Bosons with frustrated hopping on the kagome bilayer at filling 1

Each site of the infinite kagome bilayer (one layer directly above the other) holds any number of bosons, n = b†b. A site has 4 in-plane bonds and 1 interlayer bond.
H = Σ_in-plane K_ij + ½ Σ_interlayer K_ij + Σ u_i, with K_ij = b_i†b_j + h.c. and u = 2n(n − 1).
Bound e, the lowest energy per site at mean density ⟨n⟩ = 1.

Bounds and percentage ranges are rounded outwards (lower ends down, upper ends up). Gaps and other percentages come from the printed numbers.

Anderson's bound writes H as a sum of overlapping cluster Hamiltonians h, each at least its lowest level. A chemical potential handles the density: replacing u by v = u + n shifts e by 1. Each h conserves N = Σ n, so small N can be diagonalized (levels at or near the minimum are rounded down, to certified floors). For the tail of large N, h is bounded by a sum of one-site floors, since ±K_ij ≤ n_i + n_j.
An in-plane bond has h = K₁₂ + (2/9)(v₁ + v₂). On |0, 2⟩, |1, 1⟩, |2, 0⟩ it is [4/3, √2, 0; √2, 4/9, √2; 0, √2, 4/3]. For N = 0…4 the lowest levels are 0, −0.778, −1.1599, −1.118, −0.648. For whole n the floor is (4/9)n² − (11/9)n ≥ n − 8/3 on each end, so h ≥ N − 16/3, which is at least −0.3334 from N = 5 on.
An interlayer bond has 1/2 times the h of an in-plane bond.
So e ≥ −1 + 2 × (−1.1599) + 1/2 × (−0.58) ≥ −3.610.

Trial states bound e from above. The best Gutzwiller product of one-site states that was found has probabilities P(0), P(1), … ≈ 0.221, 0.574, 0.188, 0.016, 0.001, <0.001, … with |⟨b⟩| = 0.92; its phases are optimized over a 6-site cell. From its unrounded amplitudes, on-site energy 0.957 and hopping −2.125 give e ≤ −1.168. Products of clusters of 2 sites, holding 1/4 of the in-plane bonds, give −1.181. Those of 3 sites, holding 1/2 of the in-plane bonds, give −1.195.

In the table, a cluster's bonds first have equal weights within a class, each with its share of its ends. Then each u, n and bond gets its own weight. The chemical potential is optimized for every entry. Sectors up to the listed N (lower for a row's smaller clusters) are certified one by one. Gaps from the reweighted bounds to −1.195 are relative to T = 2.11, the size of the hopping energy in the cluster product.
clusters | sites | N ≤ | states in the largest sector | e ≥ (equal) | e ≥ (reweighted) | gap | seconds
bonds | 2, 2 | 24 | 25 | −3.610 | −3.610 | 114% | 0.3
pairs of adjacent bonds of one class + interlayer bonds | 3, 2 | 8 | 45 | −3.409 | −3.395 | 104% | 0.2
triangles + interlayer bonds | 3, 2 | 10 | 66 | −1.741 | −1.712 | 25% | 0.3
4-rings | 4 | 10 | 286 | −3.381 | −3.381 | 104% | 0.1

Once averaged over the lattice's symmetries, a state has the same ⟨n⟩, ⟨u⟩ and ⟨K⟩ throughout each class, and reweighting exploits that. The optimum of the equally weighted triangles + interlayer bonds has these uncertified averages:
part | averages | its best share of the class's u or K
α: 3 sites of degree 2 | ⟨n⟩ = 1.00, ⟨u⟩ = 0.44 | 0.72
3 in-plane bonds α–α | ⟨K⟩ = −0.86 | 1.00
β: 2 sites of degree 1 | ⟨n⟩ = 1.00, ⟨u⟩ = 0.78 | 0.28
1 interlayer bond β–β | ⟨K⟩ = −1.95 | 1.00
After reweighting, ⟨u⟩ = 0.51 on sites, ⟨K⟩ = −0.89 on in-plane bonds and ⟨K⟩ = −1.74 on interlayer bonds. Leaving the weights of n or of u unoptimized gives −1.712 or −1.741. With all weights free, also making equivalent sites agree on every P(n) up to n = 4 gives −1.672. Thus −1.672 ≤ e ≤ −1.195, and the Gutzwiller bound is too high by 1.2% to 24% of T.

With the hopping scaled by s, using reweighted triangles + interlayer bonds:
s | e ≥ | Gutzwiller e ≤ | its largest |⟨b⟩|
1/4 | −0.231 | 0.000 | 0
1/2 | −0.666 | −0.216 | 0.78
3/4 | −1.171 | −0.657 | 0.88
5/4 | −2.276 | −1.713 | 0.94
3/2 | −2.855 | −2.277 | 0.96
2 | −4.037 | −3.440 | 0.97
As e is concave in s, the true hopping energy at s = 1 is at least (−4.037 + 1.195)/1 = −2.842 and at most (−1.195 + 0.231)/0.75 < −1.285.